Six protons and seven neutrons in the 0g9/2 shell with J = 0 and J = 9 pairing: bounds on the lowest I = 5/2, T = 1/2 level

Six protons and seven neutrons occupy one j = 9/2 orbit, a finite basis of 20 states, as in the simplest model of ⁹³Pd on a ⁸⁰Zr core. In MeV,
H = −n₀ − 0.25 n₉,
where n_J counts the pairs of angular momentum J = 0, …, 9 (isospin 1 for even J, 0 for odd). Bound E, the lowest of the 45 levels with total spin I = 5/2 and isospin T = 1/2.

Bounds are rounded outwards (lower ones down, upper ones up), and the certificate's collected terms down. Gaps and percentages come from the printed numbers.

⟨H⟩ depends only on the mean n_J ≥ 0, so minimizing it under any conditions that every state obeys bounds E from below. There are 13·12/2 = 78 pairs, so E ≥ 78·(−1) = −78. Written as a sum over pairs, T² fixes Y = n₀ + n₂ + n₄ + n₆ + n₈ at T(T + 1)/2 + 3·13·11/8 = 54. Likewise I² fixes X = 2 n₁ + 6 n₂ + 12 n₃ + 20 n₄ + 30 n₅ + 42 n₆ + 56 n₇ + 72 n₈ + 90 n₉ at I(I + 1) + 13·11·j(j + 1) = 35/4 + 14157/4 = 3548. These sum rules give −40.73, at n₀ = 625/18, n₈ = 347/18 and n₉ = 24.

The square of the rank-k multipole operator (k = 2, …, 9) can't be negative. Recoupled into pairs, it is G_k = 13 + 2 Σ R_k(J) n_J ≥ 0, with R_k(J) = −10(−1)^J{9/2 9/2 J; 9/2 9/2 k} (a 6j symbol). The isovector one (k ≥ 1) is G′_k = 39 + 2 (Σ_(J even) − 3 Σ_(J odd)) R_k(J) n_J ≥ 0. The seven holes form pairs too. In a channel of w = 2J + 1 (singlet) or 3(2J + 1) (triplet) states, reordering the operators counts h_J = n_J + w(1 − 2·13/20) ≥ 0 of them, so n₀ ≥ 9/10, n₁ ≥ 9/10, n₂ ≥ 9/2, n₃ ≥ 21/10, n₄ ≥ 81/10, n₅ ≥ 33/10, n₆ ≥ 117/10, n₇ ≥ 9/2, n₈ ≥ 153/10 and n₉ ≥ 57/10. The SO(5) quasi-spin Casimir gives n₀ = [(13 − v)(13 − v)/4 + t(t + 1) − 3/4]/10 at seniority v and reduced isospin t. State counting allows (v, t) = (3, 3/2), (3, 1/2), (5, 3/2), (5, 1/2) and (7, 1/2), with n₀ = 14/5, 5/2, 19/10, 8/5 and 9/10, so n₀ ≤ 14/5.

Of these 28 inequalities the minimum violates 17. Each step imposes the violated one that raises the bound most. Only the closest runners-up are named, and bounds come from the unrounded minima.
1. Imposing n₀ ≤ 14/5 gives E ≥ −8.80, at n₀ = 14/5, n₄ ≈ 34.65, n₆ = 182/11 and n₉ = 24. In its place, G₅ (which was −64) would give −16.92, G₉ (which was −56) would give −20.36 and G₇ (which was −57) would give −22.05.
2. G′₁ = 39 − (198 n₀ − 570 n₁ + 174 n₂ − 450 n₃ + 118 n₄ − 234 n₅ + 30 n₆ + 78 n₇ − 90 n₈ + 486 n₉)/99 is −131 there. Imposing G′₁ ≥ 0 gives E ≥ −6.51, at n₀ = 14/5, n₁ ≈ 9.19, n₂ ≈ 22.57, n₈ ≈ 28.63 and n₉ ≈ 14.81. In its place, n₇ ≥ 9/2 would give −7.68, n₅ ≥ 33/10 would give −7.98 and n₃ ≥ 21/10 would give −8.28.
3. Imposing n₇ ≥ 9/2 gives E ≥ −5.82, at n₀ = 14/5, n₁ ≈ 7.45, n₂ ≈ 22.57, n₇ = 9/2, n₈ ≈ 28.63 and n₉ ≈ 12.05. In its place, G′₂ (which was −33) would give −6.17.
4. Imposing n₅ ≥ 33/10 gives E ≥ −5.55, at n₀ = 14/5, n₁ ≈ 5.20, n₂ ≈ 22.57, n₅ = 33/10, n₇ = 9/2, n₈ ≈ 28.63 and n₉ ≈ 11.00. In its place, n₃ ≥ 21/10 would give −5.76.
5. Imposing n₃ ≥ 21/10 gives E ≥ −5.49, at n₀ = 14/5, n₁ ≈ 3.34, n₂ ≈ 22.57, n₃ = 21/10, n₅ = 33/10, n₇ = 9/2, n₈ ≈ 28.63 and n₉ ≈ 10.76. In its place, n₄ ≥ 81/10 would give no gain.
6. Imposing n₄ ≥ 81/10 gains nothing, but moves the minimum to n₀ = 14/5, n₁ ≈ 3.34, n₂ ≈ 16.19, n₃ = 21/10, n₄ = 81/10, n₅ = 33/10, n₇ = 9/2, n₈ ≈ 26.91 and n₉ ≈ 10.76.
7. Imposing n₆ ≥ 117/10 gains nothing, but moves the minimum to n₀ = 14/5, n₁ ≈ 3.34, n₂ ≈ 10.87, n₃ = 21/10, n₄ = 81/10, n₅ = 33/10, n₆ = 117/10, n₇ = 9/2, n₈ ≈ 20.53 and n₉ ≈ 10.76.
8. G₃ = 13 − (6006 n₀ + 4550 n₁ + 2093 n₂ − 555 n₃ − 2429 n₄ − 2709 n₅ − 1120 n₆ + 1568 n₇ + 2940 n₈ − 1764 n₉)/3003 is −7.1 there. Imposing G₃ ≥ 0 gains nothing, but moves the minimum to n₀ = 14/5, n₁ ≈ 3.34, n₂ ≈ 7.30, n₃ = 21/10, n₄ ≈ 12.63, n₅ = 33/10, n₆ = 117/10, n₇ = 9/2, n₈ ≈ 19.57 and n₉ ≈ 10.76.
9. G′₂ = 39 + (66 n₀ − 174 n₁ + 43 n₂ − 69 n₃ + n₄ + 57 n₅ − 32 n₆ + 96 n₇ − 12 n₈ − 108 n₉)/33 is −2.4 there. Imposing G′₂ ≥ 0 gives E ≥ −5.48, at n₀ = 14/5, n₁ ≈ 2.78, n₂ ≈ 7.76, n₃ ≈ 2.73, n₄ ≈ 12.04, n₅ = 33/10, n₆ = 117/10, n₇ = 9/2, n₈ ≈ 19.70 and n₉ ≈ 10.69.
Now all 28 hold, and n₃ ≥ 21/10 and n₄ ≥ 81/10 are no longer tight. For a certificate, subtract the conditions with rounded multipliers, collect terms, and give all 78 pairs the lowest coefficient:
H ≥ H − 0.9983 (14/5 − n₀) − 0.02055 G′₁ − 0.1029 h₇ − 0.02448 h₅ − 0.004808 h₆ − 0.004375 G₃ − 0.007452 G′₂ − 0.1044 (Y − 54) + 0.0006235 (X − 3548)
≥ 0.0813 − 0.0712 n₀ − 0.0712 n₁ − 0.0713 n₂ − 0.0712 n₃ − 0.0713 n₄ − 0.0712 n₅ − 0.0712 n₆ − 0.0712 n₇ − 0.0712 n₈ − 0.0712 n₉
≥ 0.0813 − 78·0.0713 ≥ −5.49. The unrounded certificate, which isn't printed, proves the stronger −5.48.
Leaving out one group at a time, the linear program falls to −6.76 without seniority, to −5.98 without the G′_k, to −5.68 without the hole pairs and to −5.49 without the odd-rank G_k, and can spare the even-rank G_k.

Trial states in this sector bound E from above. One of greatest G₂, with n_J ≈ 1.53, 2.28, 7.97, 3.03, 11.07, 4.59, 13.33, 5.16, 20.09, 8.94, gives E ≤ −3.76. The best I = 5/2, T = 1/2 vector in 1,423 determinants (0.3 s), with n_J ≈ 2.76, 1.52, 6.64, 3.02, 10.35, 4.54, 15.88, 6.12, 18.38, 8.81, gives E ≤ −4.96. The best vector's excess of 0.53 MeV over −5.49 comes from the certificate's terms (multiplier times value in the unrounded state), led by 0.1029·1.62 for h₇ (31%), 0.02055·6.44 for G′₁ (25%), 0.007452·13.9 for G′₂ (20%), 0.9983·0.0421 for (14/5 − n₀) (8%) and 0.02448·1.24 for h₅ (6%). The other 10% is rounding and smaller terms.

For O of the form a†a†a† (T1) or a†a†a (T2), the three-body terms of O†O + OO† ≥ 0 cancel, which leaves 49 matrix conditions on the n_J, of size ≤ 10. Step 9 violates 20, above all T2 at rank 5/2 and isospin 1/2. That one implies −16 n₀ − 77 n₁ + 36 n₂ − 8 n₃ + 14 n₄ + 40 n₅ − n₆ + 99 n₇ − 22 n₈ − 34 n₉ ≥ 0, where step 9 has −64, and this cut alone gives −5.46. With all 49, a minimum (uncertified) has n_J ≈ 2.80, 1.85, 7.20, 3.43, 12.34, 3.86, 11.75, 4.91, 19.91, 9.95.
conditions | E ≥ | gap | time
sum rules | −40.73 | 2117% | <1 ms
linear program | −5.48 | 31% | 2 ms
+ T1 | −5.48 | 31% | 20 ms
+ T2 | −5.29 | 20% | 60 ms
Gaps to the upper bound are shares of the 1.69 MeV of binding below −3.27, the mean energy of all T = 1/2 states. So −5.29 ≤ E ≤ −4.96 MeV, with the lower bound from the T2 row, whose own certificate isn't printed.

Nearby spins have these numbers of levels, two lower bounds and upper bound.
I | levels | linear program | + T1, T2 | E ≤
1/2 | 15 | −5.17 | −4.99 | −4.52
3/2 | 32 | −5.47 | −5.29 | −4.91
5/2 | 45 | −5.48 | −5.29 | −4.96
7/2 | 55 | −5.48 | −5.29 | −5.02
9/2 | 65 | −6.29 | −5.99 | −5.71
11/2 | 69 | −5.49 | −5.30 | −4.95
13/2 | 71 | −5.50 | −5.31 | −4.97
15/2 | 71 | −5.51 | −5.31 | −4.87
The lowest T = 1/2 level lies at or below −5.71. Run on all 23 possible spins, listed or not, the linear program proves that it has I = 9/2, the least bound among the rest being −5.55 at I = 21/2.